Making a bootstrap see the offset charge of a loop of three Josephson junctions

Superconducting islands 1 and 2 and the ground, 0, are joined by the junctions 1–0, 1–2 and 2–0. A junction of the default area, 1, has capacitance C and Josephson energy 0.5, in units of e²/2C. H = 4(n − g)ᵀc⁻¹(n − g) + V, where c is the capacitance matrix in units of C, nⱼ = −i ∂/∂φⱼ counts Cooper pairs, with no cut-off, the offset charges are g = (0.1, 0), and
  V = −0.5 cos φ₁ − 0.5 cos φ₂ − 0.5 cos(φ₁ − φ₂).
Bound the ground energy E₀.

Bounds, including those on ε and the shift, are rounded outwards (lower ones down, upper ones up). Gaps and percentages come from the printed numbers.

Here c = [2, −1; −1, 2], so the charging energy at g = 0 is (8n₁² + 8n₁n₂ + 8n₂²)/3. With the offsets it is (200n₁² + 200n₁n₂ + 200n₂² − 40n₁ − 20n₂ + 2)/75. With uⱼ = exp(iφⱼ), n − g has the same commutators as n, so squares alone can't prove more than the ground energy at g = 0. But charges are integers, which makes each of these products P nonnegative:
  n₁(n₁ − 1), n₂(n₂ − 1), (n₁ + n₂)(n₁ + n₂ − 1), (n₁ − n₂)(n₁ − n₂ − 1)

The bound that ignores the offset is min ε, where ε is the local energy of any exp F at g = 0. Take
  F = 0.18 cos φ₁ + 0.18 cos φ₂ + 0.18 cos(φ₁ − φ₂)
  ∂₁F = −0.18 sin φ₁ − 0.18 sin(φ₁ − φ₂)
  ∂₂F = −0.18 sin φ₂ + 0.18 sin(φ₁ − φ₂)
  ε = −0.1296 − 0.0632 cos φ₁ − 0.0632 cos φ₂ + 0.0432 cos 2φ₁ + 0.0432 cos(φ₁ + φ₂) − 0.0632 cos(φ₁ − φ₂) + 0.0432 cos 2φ₂ + 0.0432 cos(2φ₁ − φ₂) + 0.0432 cos(φ₁ − 2φ₂) + 0.0432 cos(2φ₁ − 2φ₂)
A sum of squares proves ε ≥ −0.29, so E₀ ≥ −0.29. On the charge states (0, −1), (0, 0), (0, 1), (1, −1), (1, 0),
  H = [2.96, −0.25, 0, −0.25, 0; −0.25, 2/75, −0.25, −0.25, −0.25; 0, −0.25, 182/75, 0, −0.25; −0.25, −0.25, 0, 182/75, −0.25; 0, −0.25, −0.25, −0.25, 2.16],
and the vector (0.09, 1, 0.11, 0.12, 0.14) gives E₀ ≤ −0.089.

Level L imposes ⟨O†O⟩ ≥ 0 on products of up to L of V's exponentials, or up to L − 1 and one charge, and ⟨O†PO⟩ ≥ 0 on products of up to L − 1. The duals are checked exactly. The gap is the distance to the best upper bound, relative to the shift E₀(g) − E₀(0) ≈ 0.0228.

L | free moments | lower bound without P | with P | gap | seconds
1 | 20 | −0.306 | −0.304 | 7.2 | 0.02
2 | 98 | −0.16705 | −0.14551 | 0.21 | 0.3
3 | 248 | −0.163617 | −0.140864 | 0.0017 | 7

A trial state with all |nⱼ| ≤ 15 gives E₀ ≤ −0.140825. At g = 0, the last bound without P and a similar trial state put E₀(0) in [−0.163617, −0.163592], so the shift lies in [0.022728, 0.022792]. At level 2 the heaviest term with P is about 0.25 O†PO, with P = (n₁ + n₂)(n₁ + n₂ − 1) and O ≈ 1 − 0.1u₂⁻¹ − 0.1u₁⁻¹, rounded to tenths and without any smaller terms.

kept at level 2 (selected cases) | lower bound | part of the full gain
no P | −0.16705 | 0%
only ⟨P⟩ ≥ 0 | −0.16150 | 25.8%
only single islands' P | −0.14646 | 95.6%
only P = n₁(n₁ − 1) | −0.15089 | 75.0%
only P = n₂(n₂ − 1) | −0.16705 | 0%
only P = (n₁ + n₂)(n₁ + n₂ − 1) | −0.15089 | 75.0%
everything | −0.14551 | 100%

The last optimum without P has ⟨n⟩ = g, and its least ⟨P⟩ is ⟨n₁(n₁ − 1)⟩ = −0.045, which no integer charge allows.

As the first offset varies:

g₁ | E₀, from level 2 and a trial state
0 | [−0.1671, −0.1635]
0.2 | [−0.0801, −0.0741]
0.3 | [0.0228, 0.0299]
0.4 | [0.1419, 0.1491]